The best shape of cluster for the ionic t–V model on the plaquette ladder at n = 1/4

Spinless fermions move on an infinite one-dimensional lattice with sites A, B, C and D in each cell. Each cell's bonds, with the far end's cell offset in brackets, are of three types:
  α (in plaquettes): A–B, C–D, with t = 1, V = −1
  β (in plaquettes): A–C, B–D, with t = 1, V = −1
  γ (between plaquettes): B–A(1), D–C(1), with t = 0.7, V = −0.7
Each site has three bonds.

  H = Σ_bonds [−t T_ij + V n_i n_j] + Σ_sites ε n_i,

with T_ij = c†_i c_j + h.c. and n_i = c†_i c_i. Here ε = 0.25 on A and D; ε = −0.25 on B and C. There are n = 1/4 fermions per site, or 1 per cell, and e is the ground-state energy per site.

Which of these clusters of nine sites gives the highest lower bound on e? Sites are named by position, so B1 is site B of cell 1.
  (a) B0 D0 C1 D1 C2 D2 C3 D3 C4
  (b) A0 B0 C0 A1 B1 A2 B2 D2 A3
  (c) B0 A1 B1 C1 A2 B2 C2 A3 B3
  (d) A0 B0 C0 A1 B1 C1 A2 B2 C2
  (e) B0 A1 B1 C1 D1 B2 C2 D2 C3
  (f) A0 B0 C0 D0 A1 B1 A2 C2 D2
  (g) A0 B0 D0 A1 B1 C1 D1 A2 C2
  (h) A0 B0 C0 D0 A1 B1 C1 D1 A2
  (i) A0 B0 C0 D0 A1 B1 C1 D1 C2

Bounds are rounded outwards (lower ones down, upper ones up). Gaps come from the printed numbers.

Averaging a ground state over the lattice's symmetries keeps its energy and gives equivalent terms equal means. The equivalent sites are A ~ D and B ~ C. So if a cluster operator h has the same total coefficient, for each type of term, as one cell of H − μ Σ n_i, then 4e − μ = ⟨h⟩, which is at least the lowest level λ of h over all sectors of particle number. Each bound has its own best μ, and a cluster's means refer to a mixture of the lowest states of h with the right density. A cell has two α bonds, two β bonds and two γ bonds, so with the sites numbered as listed, equal weights are:
cluster | bonds | shape | weight of a bond (α, β, γ) | of a site (A, B)
(a) | α 34 56 78, β 12, γ 23 45 67 89 | path | 2/3, 2, 1/2 | 1/2, 2/5
(b) | α 12 45 67, β 13 78, γ 24 56 79 | tree | 2/3, 1, 2/3 | 2/5, 1/2
(c) | α 23 56 89, β 24 57, γ 12 35 68 | tree | 2/3, 1, 2/3 | 2/3, 1/3
(d) | α 12 45 78, β 13 46 79, γ 24 57 | tree | 2/3, 2/3, 1 | 2/3, 1/3
(e) | α 23 45 78, β 24 35 68, γ 12 57 89 | 4-ring, five dangling sites | 2/3, 2/3, 2/3 | 2/3, 1/3
(f) | α 12 34 56 89, β 13 24 78, γ 25 67 | 4-ring, five dangling sites | 1/2, 2/3, 1 | 2/5, 1/2
(g) | α 12 45 67, β 23 46 57 89, γ 24 36 58 79 | three 4-rings, one dangling site | 2/3, 1/2, 1/2 | 2/5, 1/2
(h) | α 12 34 56 78, β 13 24 57 68, γ 25 47 69 | three 4-rings, one dangling site | 1/2, 1/2, 2/3 | 2/5, 1/2
(i) | α 12 34 56 78, β 13 24 57 68, γ 25 47 89 | three 4-rings, one dangling site | 1/2, 1/2, 2/3 | 1/2, 2/5

Upper bounds come from trial states. Uncorrelated sites, filled at random so as to minimize just the on-site terms, have energy −0.0625. A Hartree–Fock state with about equal densities on equivalent sites gives e ≤ −0.5625. A matrix-product state of bond dimension 16 gives e ≤ −0.5656. A gap is the distance from a lower bound to −0.5656, relative to the energy −0.0625 + 0.5656 = 0.5031 gained over the uncorrelated sites.

Each bound is at its best μ. N lists the particle numbers in one optimal mixture, with uncertified probabilities.
cluster | equal weights | optimized weights | gap | N | seconds
(a) | −0.8014 | −0.6516 | 17% | 2 (0.73), 3 (0.27) | 0.4
(b) | −0.7040 | −0.6441 | 16% | 2 (0.78), 3 (0.22) | 0.4
(c) | −0.6804 | −0.6279 | 12% | 2 (0.71), 3 (0.29) | 0.4
(d) | −0.6588 | −0.6254 | 12% | 2 (0.72), 3 (0.28) | 0.3
(e) | −0.6425 | −0.6101 | 8.8% | 2 (0.763), 3 (0.203), 4 (0.034) | 0.5
(f) | −0.6604 | −0.6257 | 12% | 2 (0.79), 3 (0.21) | 0.5
(g) | −0.6117 | −0.5831 | 3.5% | 2 (0.82), 3 (0.14), 4 (0.04) | 0.4
(h) | −0.6087 | −0.5832 | 3.5% | 2 (0.78), 3 (0.21), 4 (0.01) | 0.5
(i) | −0.6038 | −0.5823 | 3.3% | 2 (0.728), 3 (0.270), others (0.002) | 0.5

Cluster (i) is best either way. Reweighting helps (a) most, by 0.1498.

The weights of (a), at μ = −2.36, round to
  h = −0.92 T_34 − 0.76 T_56 − 0.32 T_78 − 2 T_12 − 0.54 T_23 − 0.51 T_45 − 0.26 T_67 − 0.09 T_89 − 0.83 n_3 n_4 − 0.82 n_5 n_6 − 0.35 n_7 n_8 − 2 n_1 n_2 − 0.84 n_2 n_3 − 0.3 n_4 n_5 − 0.19 n_6 n_7 − 0.07 n_8 n_9 + 2.64 n_2 + 1.28 n_4 + 0.93 n_6 + 0.37 n_8 + 1.72 n_1 + 1.12 n_3 + 0.92 n_5 + 0.41 n_7 + 0.05 n_9.
With 0, 1, 2, … fermions the lowest levels are about 0.00, −0.18, −0.247, −0.245, −0.18, 0.03, 0.36, 1.06, 2.20, 4.04. The proved minimum gives e ≥ [−0.2472 − 2.36]/4 = −0.6518. A separate certificate, not shown, has less rounded coefficients, and its own minimum over all particle numbers gives −0.6516.

For (i), at μ = −1.55, h is the sum over rows of the coefficient times the average of the operators.
operators | equal share | mean at equal shares (uncertified) | optimized coefficient, rounded
T_ij on α bonds, total −2:
  T_12 | 1/4 | 0.43 | −0.32
  T_34 | 1/4 | 0.43 | −0.39
  T_56 | 1/4 | 0.38 | −0.66
  T_78 | 1/4 | 0.45 | −0.63
T_ij on β bonds, total −2:
  T_13 | 1/4 | 0.41 | −0.17
  T_24 | 1/4 | 0.51 | −0.56
  T_57 | 1/4 | 0.47 | −0.71
  T_68 | 1/4 | 0.49 | −0.56
T_ij on γ bonds, total −1.4:
  T_25 | 1/3 | 0.29 | −0.6
  T_47 | 1/3 | 0.29 | −0.6
  T_89 | 1/3 | 0.30 | −0.2
n_i n_j on α bonds, total −2:
  n_1 n_2 | 1/4 | 0.02 | −0.38
  n_3 n_4 | 1/4 | 0.03 | −0.41
  n_5 n_6 | 1/4 | 0.05 | −0.61
  n_7 n_8 | 1/4 | 0.06 | −0.6
n_i n_j on β bonds, total −2:
  n_1 n_3 | 1/4 | 0.01 | −0.19
  n_2 n_4 | 1/4 | 0.03 | −0.58
  n_5 n_7 | 1/4 | 0.04 | −0.82
  n_6 n_8 | 1/4 | 0.02 | −0.41
n_i n_j on γ bonds, total −1.4:
  n_2 n_5 | 1/3 | 0.08 | −0.58
  n_4 n_7 | 1/3 | 0.08 | −0.58
  n_8 n_9 | 1/3 | 0.004 | −0.24
n_i on A and D, total 3.6:
  n_1 | 1/4 | 0.18 | 0.3
  n_4 | 1/4 | 0.25 | 1.02
  n_5 | 1/4 | 0.24 | 1.29
  n_8 | 1/4 | 0.27 | 0.99
n_i on B and C, total 2.6:
  n_2 | 1/5 | 0.34 | 0.73
  n_3 | 1/5 | 0.26 | 0.28
  n_6 | 1/5 | 0.28 | 0.62
  n_7 | 1/5 | 0.35 | 0.89
  n_9 | 1/5 | 0.09 | 0.08
The levels are about 0.00, −0.62, −0.778, −0.781, −0.779, −0.749, −0.63, −0.44, −0.08, 0.80. The proved minimum gives e ≥ [−0.7811 − 1.55]/4 ≥ −0.5828. A separate certificate with less rounded coefficients gives −0.5823. Equal weights let ⟨n_7⟩ exceed ⟨n_9⟩ by 0.26, and the optimum brings both to about 0.27.

The gap 0.0167 of (i) splits among the terms of H by the difference of their uncertified means:
term | coefficient per site | mean in the bound | in the best trial state | part of the gap
T_ij on α bonds | −0.5 | 0.4051 | 0.3994 | 0.0029
T_ij on β bonds | −0.5 | 0.4672 | 0.4929 | −0.0129
T_ij on γ bonds | −0.35 | 0.2990 | 0.2233 | 0.0265
n_i n_j on α bonds | −0.5 | 0.0267 | 0.0275 | −0.0004
n_i n_j on β bonds | −0.5 | 0.0089 | 0.0001 | 0.0044
n_i n_j on γ bonds | −0.35 | 0.0508 | 0.0594 | −0.0030
n_i on A and D | 0.125 | 0.2262 | 0.2227 | −0.0004
n_i on B and C | −0.125 | 0.2738 | 0.2773 | −0.0004

Two shapes can share H, each adding its own λ. Pairing (i) with (a), (b), (c), (d), (e), (f), (g) or (h) gains nothing at this precision.

Result: −0.5823 ≤ e ≤ −0.5656, a gap of 3.3%. The lower bound comes from the separate certificate for cluster (i).

With V set to zero, the optimized bounds become (a) −0.6400, (b) −0.6304, (c) −0.6092, (d) −0.6055, (e) −0.5856, (f) −0.6062, (g) −0.5530, (h) −0.5531 and (i) −0.5519, so the lead is unchanged.